Magnetization steps of spins 3/2 on a tube of 4 stacked triangles

All 12 sites have spin s = 3/2. H = Σ J Sᵢ·Sⱼ over 21 bonds:
J = 1 on 1–2, 1–3, 1–4, 2–3, 2–5, 3–6, 4–5, 4–6, 4–7, 5–6, 5–8, 6–9, 7–8, 7–9, 7–10, 8–9, 8–11, 9–12, 10–11, 10–12, 11–12
Bound the lowest energy E(S) of each total spin. With M the total Sᶻ, which M are provably the ground state's in H − hM?

Bounds on E(S) are rounded outwards (lower ones down, upper ones up), and the largest ε is rounded up. Gaps, steps and percentages come from the printed numbers.

The polarized state has E(18) = 21×2.25 = 47.25. A magnon Σ uᵢS⁻ᵢ lowers this by ε if εuᵢ = Σⱼ J sⱼ(uᵢ − uⱼ). Here Σⱼ J sⱼ is 4.5 on {1,2,3,10,11,12} and 6 on {4…9}, which leads to ε(ε − 3)(ε − 9/2)²(ε − 15/2)²(ε² − 6ε + 9/2)(ε² − 15ε + 207/4)² = 0. The largest ε is the top root of ε² − 15ε + 207/4, just under 9.6214 (2-fold). With each spin split into 2s spins 1/2, magnons are bosons whose hard cores and SᶻSᶻ repulsion (J > 0) only raise the energy, so E(18 − k) ≥ 47.25 − 9.6214k, and ε is the saturation field.

For S = 15, split H − 9M into solvable pieces, whose minima add up to a lower bound. S(A) sums the spins on the sites A, and a ⊗ b → c gives the sizes of two spins and of their sum. M′ is a piece's own M:
  0.5 S₁·S₄ − 1.5M′ is least at 3/2 ⊗ 3/2 → 2: 0.5×(−0.75) − 1.5×2 = −3.375; likewise S₂·S₅, S₃·S₆, S₇·S₁₀, S₈·S₁₁ and S₉·S₁₂
  0.5 S₄·S(1,7) − 2M′ is least at 3/2 ⊗ 3 → 7/2: 0.5×0 − 2×(7/2) = −7; likewise S₅·S(2,8), S₆·S(3,9), S₇·S(4,10), S₈·S(5,11) and S₉·S(6,12)
  0.5 S(1,2,3)² − 5.5M′ is least at spin 9/2: 0.5×24.75 − 5.5×(9/2) = −12.375; likewise S(10,11,12)²
  0.5 S(4,5,6)² − 3.5M′ is least at spin 5/2: 0.5×8.75 − 3.5×(5/2) = −4.375; likewise S(7,8,9)²
Bonds in several pieces get their full J: 2×0.5 = 1 on 1–4, 4–7 (and bonds equivalent by symmetry). The pieces' fields total 5.5 + 2 + 1.5 = 9 on 1, 2, 3, 10, 11, 12; 3.5 + 2×2 + 1.5 = 9 on 4…9. Subtract the squares' s(s+1) terms, 22.5. The sum is −6×3.375 − 6×7 − 2×12.375 − 2×4.375 − 22.5 = −118.25, so at M = S, E(S) ≥ −118.25 + 9S.

A moment bound minimizes ⟨H⟩ requiring only ⟨O†O⟩ ≥ 0 for spin polynomials O of a given degree (at degree 3, scalars and vectors on connected sites), and that S² acts as S(S+1) in the moments used. From degree 2 it also uses two facts about a sector's lowest state: ⟨[H, Sᵢ·Sⱼ×Sₖ]⟩ = 0, and ⟨[O, [H, O]]⟩ ≥ 0 for O = Σ c Sᵢ·Sⱼ. At S = 15 the sizes are 10 (<0.1 s), 232 (0.3 s) and 1272 (3 s) moments. Certified bounds on E(S), with the pieces retuned for each S:
S | multiplets | magnons ≥ | pieces ≥ | degree 1 ≥ | degree 2 ≥ | degree 3 ≥ | trial ≤
17 | 11 | 37.628 | 36.750 | 18.374 | 37.299 | 37.627 | 37.629
16 | 66 | 28.007 | 26.250 | 9.906 | 28.067 | 28.463 | 28.669
15 | 286 | 18.385 | 16.750 | 1.988 | 19.510 | 20.006 | 20.274
14 | 989 | 8.764 | 8.250 | −5.395 | 11.588 | 12.167 | 12.603
13 | 2871 | −0.857 | 0.750 | −12.253 | 4.270 | 4.911 | 5.443
12 | 7216 | −10.479 | −6.750 | −18.595 | −2.471 | −1.787 | −1.212
11 | 16,016 | −20.100 | −13.250 | −24.431 | −8.655 | −7.946 | −7.280
10 | 31,812 | −29.722 | −19.750 | −29.765 | −14.300 | −13.579 | −12.870
9 | 57,068 | −39.343 | −25.250 | −34.602 | −19.418 | −18.697 | −17.976
8 | 93,016 | −48.964 | −30.750 | −38.946 | −24.019 | −23.304 | −22.552
7 | 138,216 | −58.586 | −35.250 | −42.802 | −28.108 | −27.405 | −26.651
6 | 187,396 | −68.207 | −39.750 | −46.170 | −31.688 | −30.999 | −30.261
5 | 231,308 | −77.829 | −43.250 | −49.054 | −34.762 | −34.084 | −33.371
4 | 258,192 | −87.450 | −45.250 | −51.455 | −37.329 | −36.655 | −35.990
3 | 256,816 | −97.071 | −47.250 | −53.374 | −39.387 | −38.704 | −38.113
2 | 220,286 | −106.693 | −49.250 | −54.813 | −40.930 | −40.225 | −39.738
1 | 149,226 | −116.314 | −49.750 | −55.771 | −41.947 | −41.213 | −40.855
0 | 52,844 | −125.936 | −50.250 | −56.251 | −42.443 | −41.668 | −41.451

Relative to the spectrum's width, about 47.25 + 41.451 = 88.701, the worst gaps to the trial energies are 95.2% for magnons (at S = 0), 11% for pieces (at S = 5), 22% for degree 1 (at S = 17), 1.7% for degree 2 (at S = 8) and 0.85% for degree 3 (at S = 7).

M = S is lowest wherever its trial energy − hS is below the lower bound − hS′ of every other spin S′. That proves these steps below saturation:
  M = 0 between h = 0 and −41.213 + 41.451 = 0.238
  M = 15 between h = 20.274 − 12.167 = 8.107 and 28.463 − 20.274 = 8.189
  M = 16 between h = 28.669 − 20.006 = 8.663 and 37.628 − 28.669 = 8.959
  M = 17 between h = 37.629 − 28.463 = 9.166 and 47.25 − 37.629 = 9.621
The widest of these, at 17/18 of the full M, spans 4.7% of the saturation field. The table leaves M = 1, 2, 3, 4, 5, 6, 7, 8, 9, 10, 11, 12, 13 and 14 undecided.